From D towards DQG, one inequality at a time: ZrH₄, (6e, 8o)

The model geometry is Td, with these bond lengths in Å: each Zr–H 1.85. H is the Coulomb Hamiltonian of 6 electrons in the 8 natural orbitals of a ¹A₁ CASSCF/def2-SVP (core potential on Zr) solution, with 5 inner orbitals (3 a₁, 1 b₁, 1 b₂) kept full. This finite model is defined by its integrals in double precision, and its lower bounds say nothing about the continuum.

Orbitals (C2v labels; main atomic weights; outer means beyond the valence shells):
1 (b₂): σ(Zr–H3, Zr–H4); H3/H4 1s 68%, Zr 4d 29%
2 (a₁): σ(Zr–H1, Zr–H2); H1/H2 1s 65%, Zr 4d 24%
3 (b₁): σ(Zr–H1, Zr–H2); H1/H2 1s 67%, Zr 4d 31%
4 (b₁): σ*(Zr–H1, Zr–H2); Zr 4d 48%, H1/H2 1s 31%, non-valence 21%
5 (a₁): σ*(Zr–H1, Zr–H2); Zr 4d 30%, Zr 5s 28%, H1/H2 1s 27%, non-valence 15%
6 (b₂): σ*(Zr–H3, Zr–H4); Zr 4d 52%, H3/H4 1s 29%, non-valence 19%
7 (a₁): σ*(Zr–H3, Zr–H4); Zr 5s 49%, H3/H4 1s 23%, non-valence 10%
8 (a₂): outer H1/H2 p

The determinant Φ with occupations |22200000⟩ lies at −48.7610 hartree. E is H's lowest singlet eigenvalue, in millihartree (mEh) from there, and −E will be called the correlation energy. Starting from the D lower bound, how much does each short violated inequality of type Q or G buy?

Energy bounds are rounded outwards (lower ones down, upper ones up). The gaps and percentages that follow come from the printed numbers.

⟨H⟩ is linear in the one- and two-electron density matrices (the moments), so its minimum under conditions that every state obeys is a lower bound, here certified in interval arithmetic. The minimizing moments are called the optimum. With annihilators a, occupations n = a†a and their total N, ⟨B†B⟩ ≥ 0 for any linear combination B of monomials aa (D), a†a† (Q) or a†a (G). The moments are spin-invariant, and obey the sum rules ⟨X(N − 6)⟩ = ⟨XS_z⟩ = 0 for X = 1 or a†a.

Full CI (318 ¹A₁ functions) gives a state Ψ with the leading weights |22200000⟩ 0.960, |21111000⟩ 0.013, |22020000⟩ 0.0052, |02200200⟩ 0.0051, |20202000⟩ 0.0034, |22002000⟩ 0.0031 and occupations 1.980, 1.971, 1.967, 0.030, 0.028, 0.014, 0.009, 0.001. Ψ proves E ≤ −46.97 and is numerically exact, so a lower bound's gap to that is its own slack. D gives E ≥ −1161.0, a gap of 2372% of the correlation energy, and DQG gives E ≥ −49.50 (5.4%, in 0.09 s). Each step below finds a few monomials that expose a violation in the last optimum, imposes the condition on all their combinations (a small block of its matrix), and minimizes again. Progress is given as a share of the way from D to DQG. Moments are uncertified, and those of the D optimum include the occupations 0.004, 2.864, 2.880, 0.117, 0.132, 0.000, 0.003, 0.001.

Step 1. The optimum violates G on orbitals 2, 3 [σ(Zr–H1, Zr–H2)]. Take B₁ = a†₂↑a₃↓ and B₂ = a†₃↑a₂↓.
rounded mean of | Ψ | D
B₁†B₁ = (1−n₂↑)n₃↓ = n₃↓ − n₂↑n₃↓ | 0.008 | 0.066
B₂†B₂ = n₂↓(1−n₃↑) = n₂↓ − n₂↓n₃↑ | 0.009 | 0.059
B₁†B₂ = a†₃↓a₂↑a†₃↑a₂↓ = −a†₃↑a†₃↓a₂↓a₂↑ | −0.007 | 2.748
In the last column the cross term's size exceeds the Cauchy–Schwarz limit √(0.066×0.059) = 0.062. For B = B₁ − B₂, ⟨B†B⟩ = 0.066 + 0.059 − 2×2.748 = −5.371, against 0.031 in Ψ. Then E ≥ −796.7, up by 364.3, and 33% of the way.

Step 2. The optimum violates G on orbitals 1 [σ(Zr–H3, Zr–H4)] and 3 [σ(Zr–H1, Zr–H2)]. For B = a†₁↑a₃↓, B†B = (1−n₁↑)n₃↓ = n₃↓ − n₁↑n₃↓ has the mean 0.010 in Ψ, but −1.621 in that optimum. Then E ≥ −721.8, up by 74.9, and 40% of the way.

Step 3. The optimum violates G on orbitals 1 [σ(Zr–H3, Zr–H4)] and 2 [σ(Zr–H1, Zr–H2)]. For B = a†₁↑a₂↓, B†B = (1−n₁↑)n₂↓ = n₂↓ − n₁↑n₂↓ has the mean 0.009 in Ψ, but −1.383 in that optimum. Then E ≥ −683.2, up by 38.6, and 43% of the way.

Step 4. The optimum violates G on orbitals 2, 3 [σ(Zr–H1, Zr–H2)]. Take B₁ = a†₂↑a₃↑ and B₂ = a†₂↓a₃↓.
rounded mean of | Ψ | after step 3
B₁†B₁ = (1−n₂↑)n₃↑ = n₃↑ − n₂↑n₃↑ | 0.014 | −0.175
B₂†B₂ = (1−n₂↓)n₃↓ = n₃↓ − n₂↓n₃↓ | 0.014 | −0.175
B₁†B₂ = a†₃↑a₂↑a†₂↓a₃↓ = −a†₂↓a†₃↑a₃↓a₂↑ | 0.007 | −0.587
The last column's −0.175 for B₁ is already impossible, and the cross term makes it worse. For B = B₁ + B₂, ⟨B†B⟩ = −0.175 − 0.175 − 2×0.587 = −1.524, against 0.042 in Ψ. Then E ≥ −604.3, up by 78.9, and 50% of the way.

Step 5. The optimum violates G on orbitals 1 [σ(Zr–H3, Zr–H4)] and 3 [σ(Zr–H1, Zr–H2)]. For B = a†₃↑a₁↓, B†B = n₁↓(1−n₃↑) = n₁↓ − n₁↓n₃↑ has the mean 0.016 in Ψ, but −0.487 in that optimum. Then E ≥ −551.1, up by 53.2, and 55% of the way.

Step 6. The optimum violates G on orbitals 1 [σ(Zr–H3, Zr–H4)] and 2 [σ(Zr–H1, Zr–H2)]. Take B₁ = a†₂↑a₁↓ and B₂ = a†₁↑a₂↓.
rounded mean of | Ψ | after step 5
B₁†B₁ = n₁↓(1−n₂↑) = n₁↓ − n₁↓n₂↑ | 0.013 | 0.017
B₂†B₂ = (1−n₁↑)n₂↓ = n₂↓ − n₁↑n₂↓ | 0.009 | 0.000
B₁†B₂ = a†₁↓a₂↑a†₁↑a₂↓ = −a†₁↑a†₁↓a₂↓a₂↑ | −0.001 | 0.819
In the last column B₂ has a mean square of about zero, which by Cauchy–Schwarz leaves no room for such a cross term. For B = B₁ − B₂, ⟨B†B⟩ = 0.017 + 0.000 − 2×0.819 = −1.621, against 0.024 in Ψ. Then E ≥ −537.9, up by 13.2, and 56% of the way.

Step 7. The optimum violates G on orbitals 1 [σ(Zr–H3, Zr–H4)] and 3 [σ(Zr–H1, Zr–H2)]. Take B₁ = a†₁↑a₃↓ and B₂ = a†₃↑a₁↓.
rounded mean of | Ψ | after step 6
B₁†B₁ = (1−n₁↑)n₃↓ = n₃↓ − n₁↑n₃↓ | 0.010 | 0.000
B₂†B₂ = n₁↓(1−n₃↑) = n₁↓ − n₁↓n₃↑ | 0.016 | 0.000
B₁†B₂ = a†₃↓a₁↑a†₃↑a₁↓ = −a†₃↑a†₃↓a₁↓a₁↑ | 0.000 | 0.664
In the last column B₁ has a mean square of about zero, which by Cauchy–Schwarz leaves no room for such a cross term. For B = B₁ − B₂, ⟨B†B⟩ = 0.000 + 0.000 − 2×0.664 = −1.328, against 0.026 in Ψ. Then E ≥ −535.7, up by 2.2, and 56% of the way.

Step 8. The optimum violates Q on orbitals 2, 3 [σ(Zr–H1, Zr–H2)]. For B = a†₂↑a†₃↓, B†B = (1−n₂↑)(1−n₃↓) = 1 − n₂↑ − n₃↓ + n₂↑n₃↓ has the mean 0.007 in Ψ, but −0.456 in that optimum. Then E ≥ −358.3, up by 177.4, and 72% of the way.

Step 9. The optimum violates Q on orbital 1 [σ(Zr–H3, Zr–H4)]. For B = a†₁↑a†₁↓, B†B = (1−n₁↑)(1−n₁↓) = 1 − n₁↑ − n₁↓ + n₁↑n₁↓ has the mean 0.008 in Ψ, but −0.432 in that optimum. Then E ≥ −319.3, up by 39.0, and 76% of the way.

Step 10. The optimum violates G on orbitals 2, 3 [σ(Zr–H1, Zr–H2)] and 4 [σ*(Zr–H1, Zr–H2)]. Take B₁ = a†₂↑a₄↑ and B₂ = a†₃↓a₂↓.
rounded mean of | Ψ | after step 9
B₁†B₁ = (1−n₂↑)n₄↑ = n₄↑ − n₂↑n₄↑ | 0.006 | 0.132
B₂†B₂ = n₂↓(1−n₃↓) = n₂↓ − n₂↓n₃↓ | 0.016 | 0.041
B₁†B₂ = a†₄↑a₂↑a†₃↓a₂↓ = −a†₃↓a†₄↑a₂↓a₂↑ | 0.000 | 0.342
In the last column the cross term's size exceeds the Cauchy–Schwarz limit √(0.132×0.041) = 0.074. For B = B₁ − B₂, ⟨B†B⟩ = 0.132 + 0.041 − 2×0.342 = −0.511, against 0.022 in Ψ. Then E ≥ −285.7, up by 33.6, and 79% of the way.

Some later steps, taken in the same way:
step | type | the block's lowest eigenvalue | E ≥ | of the way | gap over −E
15 | G | −0.20 | −201.5 | 86% | 329%
20 | Q | −0.081 | −175.9 | 89% | 274%
30 | Q | −0.030 | −164.8 | 90% | 251%
40 | G | −0.027 | −148.9 | 91% | 217%

At step 10, withdrawing the block of step 1, 2, 3, 4, 5, 6, 7, 8, 9 or 10 would cost 205.8, under 0.1, under 0.1, 0.4, under 0.1, 15.8, 0.2, 182.0, 52.4 or 33.6 mEh. After step 40, the whole matrices still have an eigenvalue of −0.13 in Q and −0.43 in G.